Grand potential of free fermions on the bow-tie lattice at T = 1/2

The infinite bow-tie lattice has sites A and B in each cell (r₁,r₂). The bonds are A–A(1,0), A–B, A–B(−1,0), A–B(0,−1), A–B(−1,−1) and their translates, where a bare letter means cell 0. Spinless fermions hop with the one-particle matrix h, whose elements are −1 on every bond, with site energies −1 on A and 1 on B measured from the chemical potential. With Boltzmann's constant 1, bound W = −T ln 2 − Ω, where Ω is the grand potential per site.

Bounds are rounded outwards (lower ones down, upper ones up), and the gaps between them come from the printed numbers. The factor by which the site weights grow is rounded up to a multiple of 1/2.

Over h's eigenvalues ε, Ω = ⟨ε⟩/2 − T⟨ln 2cosh(ε/2T)⟩. So W is the mean of g(x) = (1/2) ln cosh(√x) over the spectrum of x = h². As a sum of T ln(1 + x/ν²) over Matsubara frequencies ν, g has derivatives of alternating sign. The absolute entries of h map the site weights (4, 3) to (24, 19), at most 13/2 times as much, so x ≤ 169/4.

Summing the squares in a row of hᵏ gives the diagonal of h²ᵏ.
At A, h²: 7×1² = 7; h⁴: 7² + 2×4² + 2×2² + 14×1² = 103; h⁶: 19² + 2×16² + 4×13² + 2×7² + 2×6² + 8×5² + 4×3² + 4×2² + 10×1² = 1981; h⁸: 103² + 2×78² + 2×48² + 2×36² + 4×35² + 4×33² + 4×25² + 4×14² + 2×10² + 4×9² + 4×8² + 6×6² + 4×4² + 4×3² + 4×2² + 10×1² = 43639.
At B, h²: 5×1² = 5; h⁴: 5² + 4×2² + 12×1² = 53; h⁶: 4×13² + 4×5² + 4×3² + 4×2² + 17×1² = 845; h⁸: 53² + 2×34² + 4×33² + 2×32² + 4×25² + 4×21² + 2×10² + 4×9² + 4×8² + 10×6² + 4×4² + 6×2² + 12×1² = 17029.

For k = 0, 1, …, the moments mₖ = ⟨xᵏ⟩ begin 1, 6, 78, 1413, 30334, 713991, 17719221, 454478716. The means of (169/4 − x)xᵏ begin 145/4, 351/2, 3765/2, 117461/4, 1135241/2, 49787595/4.

A Gauss, Radau or Lobatto rule replaces the spectrum by a few weighted nodes with the same moments up to order K, fixing none, one or both ends of x's range as nodes. The others are the roots of a polynomial that is orthogonal under the weight which vanishes at those ends. The rule integrates a Hermite interpolant of g, whose remainder has one sign, so rules with a node at 0 give lower bounds and the others upper bounds.
K = 1: Lobatto gives (145/169) g(0) + (24/169) g(169/4), so W ≥ 0.412.
   Gauss gives g(6), so W ≤ 0.882.
K = 2: Radau gives (7/13) g(0) + (6/13) g(13), so W ≥ 0.672.
   Radau gives 0.96903 g(702/145) + 0.03097 g(169/4) ≈ 0.7362 + 0.0899, so W ≤ 0.827.
K = 3: Lobatto gives 0.47074 g(0) + 0.51902 g(1255/117) + 0.010242 g(169/4) ≈ 0 + 0.670 + 0.030, so W ≥ 0.700.
   Gauss, from the roots of 2x² − 45x + 114, gives 0.8147 g((45 − √1113)/4) + 0.1853 g((45 + √1113)/4) ≈ 0.426 + 0.346, so W ≤ 0.772.
K = 4: Radau, from the roots of 798x² − 23930x + 123161, gives 0.3396 g(0) + 0.5626 g(6.599) + 0.09780 g(23.39) ≈ 0 + 0.5293 + 0.2026, so W ≥ 0.731.
   Radau, from the roots of 599046x² − 11745785x + 25756722, gives 0.7667 g(2.516) + 0.2299 g(17.09) + 0.003353 g(169/4) ≈ 0.358 + 0.396 + 0.010, so W ≤ 0.764.
K = 5: Lobatto, from the roots of x² − 27.5422x + 128.108, gives 0.3127 g(0) + 0.565821 g(5.92666) + 0.120379 g(21.6155) + 0.001053 g(169/4) ≈ 0 + 0.49480 + 0.23812 + 0.00306, so W ≥ 0.735.
   Gauss, from the roots of 125475x³ − 4704714x² + 40561265x − 53696073, gives 0.6096 g(1.612) + 0.32739 g(10.425) + 0.06300 g(25.46) ≈ 0.1989 + 0.4153 + 0.1371, so W ≤ 0.752.

Gaps are relative to the last row's midpoint, W ≈ 0.746, and some odd K are skipped.
K | W ≥ | W ≤ | gap/W
6 | 0.7427 | 0.7499 | 0.97%
7 | 0.7437 | 0.7476 | 0.52%
8 | 0.7454 | 0.7473 | 0.25%
10 | 0.74600 | 0.74649 | 0.066%
12 | 0.74615 | 0.74629 | 0.019%
14 | 0.746192 | 0.746231 | 0.0052%
16 | 0.746203 | 0.746214 | 0.0015%
18 | 0.7462060 | 0.7462092 | 0.00043%
20 | 0.74620690 | 0.74620779 | 0.00012%
These rules and 20 exact moments took 0.2 s. The high-temperature series begins 3/2 − 13/4 + 157/10 − 257839/2520 ≈ −88.37, with growing terms. At K = 8, knowing only x ≤ 169/2 gives W ≤ 0.7475, and having no ceiling W ≤ 0.7476, which multiply the gap by 1.1 and 1.2.

Now reverse the hopping's sign on the A–B(0,−1) bonds.
At A, h²: 7×1² = 7; h⁴: 7² + 2×2² + 14×1² = 71; h⁶: 2×14² + 11² + 2×9² + 2×7² + 2×3² + 4×2² + 22×1² = 829.
At B, h²: 5×1² = 5; h⁴: 5² + 12×1² = 37; h⁶: 2×9² + 2×7² + 5² + 2×4² + 24×1² = 341.
The moments become 1, 6, 54, 585, 7006, 89251, …, first differing at m₂. With the same K for both models, it takes K = 3 to prove that this lowers Ω, by W ≥ 0.779 against the old bound, W ≤ 0.772.